Can H₅⁴⁺ as a pentagon hold together at any size?

Nuclei 1–5, each of charge 1, are fixed in order around a regular pentagon of side a about the origin of the xy plane, with 1 on the x axis. An electron in ℝ³, at distances r₁, …, r₅ from them, has H = −½Δ − 1/r₁ − … − 1/r₅ in atomic units. Does its ground energy E(a), plus the nuclear repulsion, ever fall below hydrogen's −0.5? If the charges are multiplied by t, below which t* does some size fall under the scaled atom's −0.5t²?

Bounds are rounded outwards (lower ones down, upper ones up), with coefficients of −1/a² rounded up and sizes after "up to" rounded down. The gap comes from the printed bounds.

The point group D₅h makes all 5 sites equivalent. The repulsion is u/a with u = 5/1 + 5/1.62, which with exact distances is between 8.09 and 8.10. So H₅⁴⁺ can be bound only where B = a(−0.5 − E) exceeds u.

Large a. For any vector field F, ‖∇ψ + Fψ‖² ≥ 0 shows that E is above the least value of W = potential + ½div F − ½F². Take F radial, of size Z(1 − r²/(0.5a)²), within 0.5a of each nucleus Z, and zero elsewhere. There the other charges Z′, at distances xa, attract by at most Φ/a + Gr/a², with Φ = Σ Z′/x and G = Σ Z′/(x(x − 0.5)). So W ≥ −Z²/2 − Φ/a − Gr/a² + (Z²r²/2 − 2Zr)/(0.5a)². Minimizing over r leaves −Z²/2 − Φ/a − (2 + 0.25G/Z)²/(0.5a²). Outside, W is harmonic, and it jumps up on leaving a sphere, so it is no lower. With exact distances and Φ and G rounded up, E is above this:
site 1: Φ = 2/1 + 2/1.62 ≈ 3.24 and G = 2/(1×0.5) + 2/(1.62×1.12) ≈ 5.11, giving −0.5 − 3.24/a − 21.5/a².

Small a. E rises with a (Lieb–Simon) from the united atom's −12.5, so B ≤ u up to a = 8.09/12 ≥ 0.67. Birman–Schwinger floors carry that on. They keep 3 shells of Sturmians a site, and overstate the attraction by giving all later shells the next one's strength, 1/4:
E(0.67) ≥ −5.31 covers a ≤ 8.09/4.81, so up to 1.6.
E(1.6) ≥ −2.97 covers a ≤ 8.09/2.47, so up to 3.2.
E(3.2) ≥ −2.07 covers a ≤ 8.09/1.57, so up to 5.1.
From 5.1 on, the large-a formula gives B ≤ 7.5 ≤ 8.09. So no size of this H₅⁴⁺ is bound. With 1 and 2 shells the steps only get to 1.9 and 3.6. It takes 3 steps with 3 shells (20 ms) and 3 steps with 4 shells (30 ms).

Charges times t, at size a/t, have t² times the energy and t³ times the repulsion, so t* = sup B/u. (Below it the cluster beats one atom and bare nuclei, though it may still break up in other ways.) The floors below use 20 shells, or where starred Neumann bracketing with a sphere around each nucleus. Between rows E rises, and a²E lies above its chord, being a minimum of functions linear in a. That gives a ceiling on B throughout the stretch from the row before. The last column, from Gaussians, is uncertified.
a | E ≥ | B ≤ | B ≤, throughout | B ≈
0.5 | −6.255 | 2.88 | 3.13 | 2.88
1 | −4.062 | 3.57 | 3.57 | 3.56
1.5 | −3.037 | 3.81 | 3.81 | 3.80
2 | −2.441 | 3.89 | 3.89 | 3.88
2.5 | −2.051 | 3.88 | 3.90 | 3.88
3 | −1.777 | 3.84 | 3.88 | 3.83
4 | −1.422 | 3.69 | 3.84 | 3.68
5 | −1.209 | 3.55 | 3.69 | 3.53
6 | −1.073 | 3.44 | 3.55 | 3.41
8 | −0.9214 | 3.38 | 3.48 | 3.29
10 | −0.8428 | 3.43 | 3.47 | 3.25
12 | −0.7957 | 3.55 | 3.56 | 3.24
15 | −0.7546 | 3.82 | 3.83 | 3.24
20 | −0.7135* | 4.27 | 4.31 | 3.24
25 | −0.6635* | 4.09 | 4.32 (large-a formula at 20) | 3.24
Beyond 25, the large-a formula gives B ≤ 4.1. At a = 2 a Sturmian trial function has E ≤ −2.439, so B reaches 3.87. The ceiling 4.32 comes from 20 ≤ a ≤ 25, where B is really about 3.24. So 3.87/8.1 ≤ t* ≤ 4.32/8.09, or t* is in [0.477, 0.534], a gap of 12% of the lower end.